A one-dimensional cluster A₃BC with contact forces

The real line holds three bosons A of mass 1, one particle B of mass 4 and one particle C of mass 2. H = Σpᵢ²/2mᵢ + Σgᵢⱼδ(xᵢ − xⱼ) over ten pairs (ħ = 1), where g(AA) = 1, g(AB) = 0, g(AC) = −2 and g(BC) = −3. Is A₃BC stable, and where is the bottom E of its spectrum?

Decimal bounds, including those on the margin of stability, are rounded outwards (lower ones down, upper ones up). Percentages come from the printed bounds.

A pair of reduced mass μ has the cusp exp(−κ|x|), with κ = −μg: κ(AA) = −1 × 1/2 = −1/2, κ(AB) = 0 × 4/5 = 0, κ(AC) = 2 × 2/3 = 4/3 and κ(BC) = 3 × 4/3 = 4. So AC is bound at −½ × 4/3 × 2 = −4/3 and BC is bound at −½ × 4 × 3 = −6.

Hall–Post: the internal kinetic energy is the sum of the pairs' relative ones with weights (mᵢ + mⱼ)/9, and each weight divides that pair's energy. Dropping the AA repulsion leaves E ≥ −3 × (4/3)/(1/3) − 6/(2/3) = −21.

Barta: E is at least the least Hψ/ψ of any positive ψ. The product ψ of the ten cusps cancels every δ, and decays in each gap at the rate a = Σκ of the pairs spanning it. With vᵢ = −∂ᵢ ln ψ/mᵢ, the ten orderings up to reflection have
ordering | a | v | Hψ/ψ = −Σ½mv² | probability, rounded to sum to 1
AAABC | 1/3, 5/3, 4, 8 | −1/3, −4/3, −7/3, −1, 4 | −65/3 | 0.0192
AAACB | 1/3, 5/3, 4, 4 | −1/3, −4/3, −7/3, 0, 1 | −17/3 | 0.0385
AABAC | 1/3, 5/3, 17/3, 8 | −1/3, −4/3, −1, −7/3, 4 | −65/3 | 0.0136
AABCA | 1/3, 5/3, 17/3, 1/3 | −1/3, −4/3, −1, 8/3, 1/3 | −91/9 | 0.3258
AACAB | 1/3, 5/3, 13/3, 4 | −1/3, −4/3, −4/3, 1/3, 1 | −43/9 | 0.0355
AACBA | 1/3, 5/3, 13/3, 1/3 | −1/3, −4/3, −4/3, 1, 1/3 | −43/9 | 0.4260
ABAAC | 1/3, 13/3, 17/3, 8 | −1/3, −1, −4/3, −7/3, 4 | −65/3 | 0.0052
ABACA | 1/3, 13/3, 17/3, 1/3 | −1/3, −1, −4/3, 8/3, 1/3 | −91/9 | 0.1253
ACAAB | 1/3, 17/3, 13/3, 4 | −1/3, −8/3, 4/3, 1/3, 1 | −91/9 | 0.0105
BAAAC | 4, 13/3, 17/3, 8 | −1, −1/3, −4/3, −7/3, 4 | −65/3 | 0.0004
The least value, in AAABC, AABAC, ABAAC and BAAAC, proves E ≥ −65/3 ≥ −21.6667. The probabilities go as 1/Πa, and averaging with their unrounded values gives E ≤ −103/13 ≤ −7.9230.

The v need not be a gradient. Squaring ∂ᵢ + mᵢvᵢ proves E ≥ −max Σ½mv² whenever the separation speeds of two neighbours, before and after their exchange, add up to at least −2g: −2 for AA, 0 for AB, 4 for AC and 6 for BC. The optimum rounds to this, with v reversed and negated in mirror images.
ordering | v | Σ½mv²
AAABC | 0, −0.74, −1.74, −0.66, 2.58 | 9.3152
AAACB | −0.19, −1.19, −2.19, −1.24, 1.52 | 9.28255
AABAC | −0.01, −1.01, −0.61, −1.69, 2.57 | 9.28725
AABCA | −0.56, −1.56, −0.97, 2.09, 1.83 | 9.29795
AACAB | −0.86, −1.86, −1.79, 1.26, 1.26 | 9.2727
AACBA | −0.99, −1.99, −1.67, 1.27, 1.27 | 9.29125
ABAAC | −0.31, −0.5, −0.9, −1.9, 2.56 | 9.31165
ABACA | −0.81, −0.93, −1.52, 2.16, 1.7 | 9.32365
ACAAB | −1.57, −2.19, 1.74, 0.74, 0.86 | 9.29535
BAAAC | −0.35, −0.16, −1.16, −2.16, 2.46 | 9.315
In AABCA, for instance, AA has 2 × (−1) = −2, AB has 0.59 − 0.59 = 0 with ABACA, BC has 3.06 + 2.94 = 6 with AACBA and CA has −0.26 + 4.26 = 4 with AABAC. Hence E ≥ −9.32365.

For an upper bound, let the rate in a gap depend freely on the two groups that it separates: a = 0.91 for A–A₂BC, 5.1 for B–A₃C, 6.5 for C–A₃B, 2.3 for A₂–ABC, 5.3 for AB–A₂C, 5.8 for AC–A₂B and 4 for BC–A₃.
ordering | probability | v | Σ½mv² | contacts Σga
AAABC | 0.0584 | −0.91, −1.39, −1.7, −0.625, 3.25 | 14.17 | 0.91 + 2.3 − 19.5 = −16.29
AAACB | 0.0745 | −0.91, −1.39, −1.7, −0.55, 1.275 | 6.379 | 0.91 + 2.3 − 8 − 15.3 = −20.09
AABAC | 0.0403 | −0.91, −1.39, −0.875, −0.7, 3.25 | 13.72 | 0.91 − 13 = −12.09
AABCA | 0.2878 | −0.91, −1.39, −0.875, 2.445, 0.91 | 9.303 | 0.91 − 17.4 − 1.82 = −18.31
AACAB | 0.0562 | −0.91, −1.39, −1.5, 0.2, 1.275 | 6.901 | 0.91 − 4.6 − 10.6 = −14.29
AACBA | 0.3150 | −0.91, −1.39, −1.5, 1.0975, 0.91 | 6.453 | 0.91 − 4.6 − 15.9 = −19.59
ABAAC | 0.0175 | −0.91, −1.0975, −0.5, −0.7, 3.25 | 13.76 | 5.8 − 13 = −7.2
ABACA | 0.1249 | −0.91, −1.0975, −0.5, 2.445, 0.91 | 9.340 | −11.6 − 1.82 = −13.42
ACAAB | 0.0223 | −0.91, −2.445, 0.5, 0.2, 1.275 | 9.788 | −1.82 − 11.6 + 5.3 = −8.12
BAAAC | 0.0031 | −1.275, −0.2, −0.5, −0.7, 3.25 | 14.20 | 5.3 + 5.8 − 13 = −1.9
The unrounded entries give E ≤ −8.5441, and sums of 3, 8 and 24 such functions, with identical particles told apart and then symmetrized, give −8.6854, −8.7418 and −8.7702 (2.4 s).

Against E ≤ −8.7702, relative gaps are 139% for Hall–Post, 147% for Barta and 6.0% for the unrounded v, whose bound is −9.2981 (30 ms). Dropping the AA repulsion lowers that to −10.907. Uncertified, the optimum's multipliers (and the trial state) give probability 0.224 (0.283) to AACBA, 0.237 (0.277) to AABCA and 0.112 (0.123) to ABACA, the trial state's three likeliest orderings, while ⟨δ⟩ is 0.30 (0.41) for AA, 0.84 (0.92) for AB, 1.23 (1.10) for AC and 4.05 (4.06) for BC.

The same bound on the fragments gives thresholds of at least −8.6552 for A + A₂BC, at least −7.6201 for A₂ + ABC, −6 for BC + A₃, at least −2.8956 for B + A₃C, at least −2.2500 for AB + A₂C, −4/3 for AC + A₂B and 0 for C + A₃B. So A₃BC is stable, by at least 0.1150, or about 1.3% of |E|.